P–H stretches of diphosphane with 2 quanta

In diphosphane (SMILES PP), with the dihedral (lone pair)–P–P–(lone pair) near 80°, take 2 P–H bonds that share their P atom, namely those of one PH₂ group, and no other motion. With Δrᵢ a bond's extension and Morse parameters a = (1.63, 1.64) Å⁻¹, let xᵢ = aᵢΔrᵢ ∈ ℝ, pᵢ = −i∂/∂xᵢ and yᵢ = 1 − exp(−xᵢ). Masses, angles and B3LYP/def2-SVP force constants, rounded, give in cm⁻¹

H = 45.9p₁² + 46.5p₂² − 0.18p₁p₂ + 31100y₁² + 30400y₂² − 140y₁y₂.

With eigenvalues E₀ ≤ E₁ ≤ … counted by multiplicity, enclose the cluster E₃ to E₅, in which the bonds share 2 quanta. All claims are about this model, not about experiment.

Bounds, including derived ones and the highest Ritz value, are rounded outwards (lower ones down, upper ones up), and the fraction paid for each cross term is rounded up. Percentages come from the printed numbers.

Uncoupled, the Morse levels are 2389.552(v + ½) − 45.9(v + ½)² for bond 1 and 2377.898(v + ½) − 46.5(v + ½)² for bond 2. In products of those states the cluster's diagonal energies are 6864.1 for |20⟩; 6942.8 for |11⟩; 6837.2 for |02⟩. Moving one quantum gives elements such as ⟨20|H|11⟩ = −6.5; for harmonic bonds 1 and 2 with a single quantum it would be −0.09·25.80 − 70/25.80 = −5.0, where 25.80 is the geometric mean of √(31100/45.9) and √(30400/46.5). The eigenvalues of this block are the usual local-mode estimate, and are not bounds.

To count levels, pay for each cross term out of its two squares (2|ab| ≤ a² + b²). That leaves 0.998 of the pᵢ² terms and 0.997 of the yᵢ² terms, so H is at least a sum of Morse oscillators with levels 2383.578(v + ½) − 45.8082(v + ½)² for bond 1 and 2371.953(v + ½) − 46.407(v + ½)² for bond 2. It gives E₃ ≥ 6820.1, which is 16.6 too low. But it has just 6 states with at most 2 quanta, and the lowest of the others, |03⟩, proves E₆ ≥ 8913.6.

That is 1970 above the highest Ritz value in those 6 products, 6943.73, so Temple's inequality, with that Ritz vector's variance, gives E₅ ≥ 6943.72. For the other levels it would divide by spacings inside the cluster. Lehmann's method needs only the outer gap: if (H − λ)(H − 8913.6) is negative on a j-dimensional space, then E_(6−j) > λ. The table gives the distance between Lehmann's and Ritz's bounds before rounding (but with their floating-point margins), for three levels and for the widest in the cluster, which is also given relative to the cluster's spread of 107.

quanta in the basis | functions | E₀ | E₃ | E₅ | widest | widest/spread | time
≤ 2 | 6 | 1.8×10⁻⁶ | 0.0028 | 0.0056 | 0.0056 | 0.0052% | 30 ms
≤ 4 | 15 | 2.2×10⁻⁸ | 3.1×10⁻⁵ | 7.2×10⁻⁵ | 7.2×10⁻⁵ | 6.7×10⁻⁵% | 30 ms
≤ 6 | 28 | 1.2×10⁻⁸ | 4.6×10⁻⁷ | 1.1×10⁻⁶ | 1.1×10⁻⁶ | 1.0×10⁻⁶% | 30 ms
≤ 8 | 45 | 1.7×10⁻⁸ | 1.8×10⁻⁸ | 3.9×10⁻⁸ | 3.9×10⁻⁸ | 3.6×10⁻⁸% | 40 ms

The best enclosures are 2360.57250 ≤ E₀ ≤ 2360.57251 and the following. The last column is the Ritz state's weight on products with all quanta in one bond, uncertified.

level | enclosure | block's eigenvalue | which is | weight
E₃ | [6836.74604, 6836.74605] | 6836.74796 | too high | 1.00
E₄ | [6863.55024, 6863.55025] | 6863.55233 | too high | 0.99
E₅ | [6943.72404, 6943.72405] | 6943.72776 | too high | 0.01

The same calculation encloses the lower clusters. The lowest 2 levels of a cluster span [15.974, 15.975] with 1 quantum and [26.804, 26.805] with 2. So for these P–H bonds the span provably grows from 1 to 2 quanta.

Gaps and ratios use the printed bounds unless stated. Intermediate decimals and uncertified values are each rounded from full precision.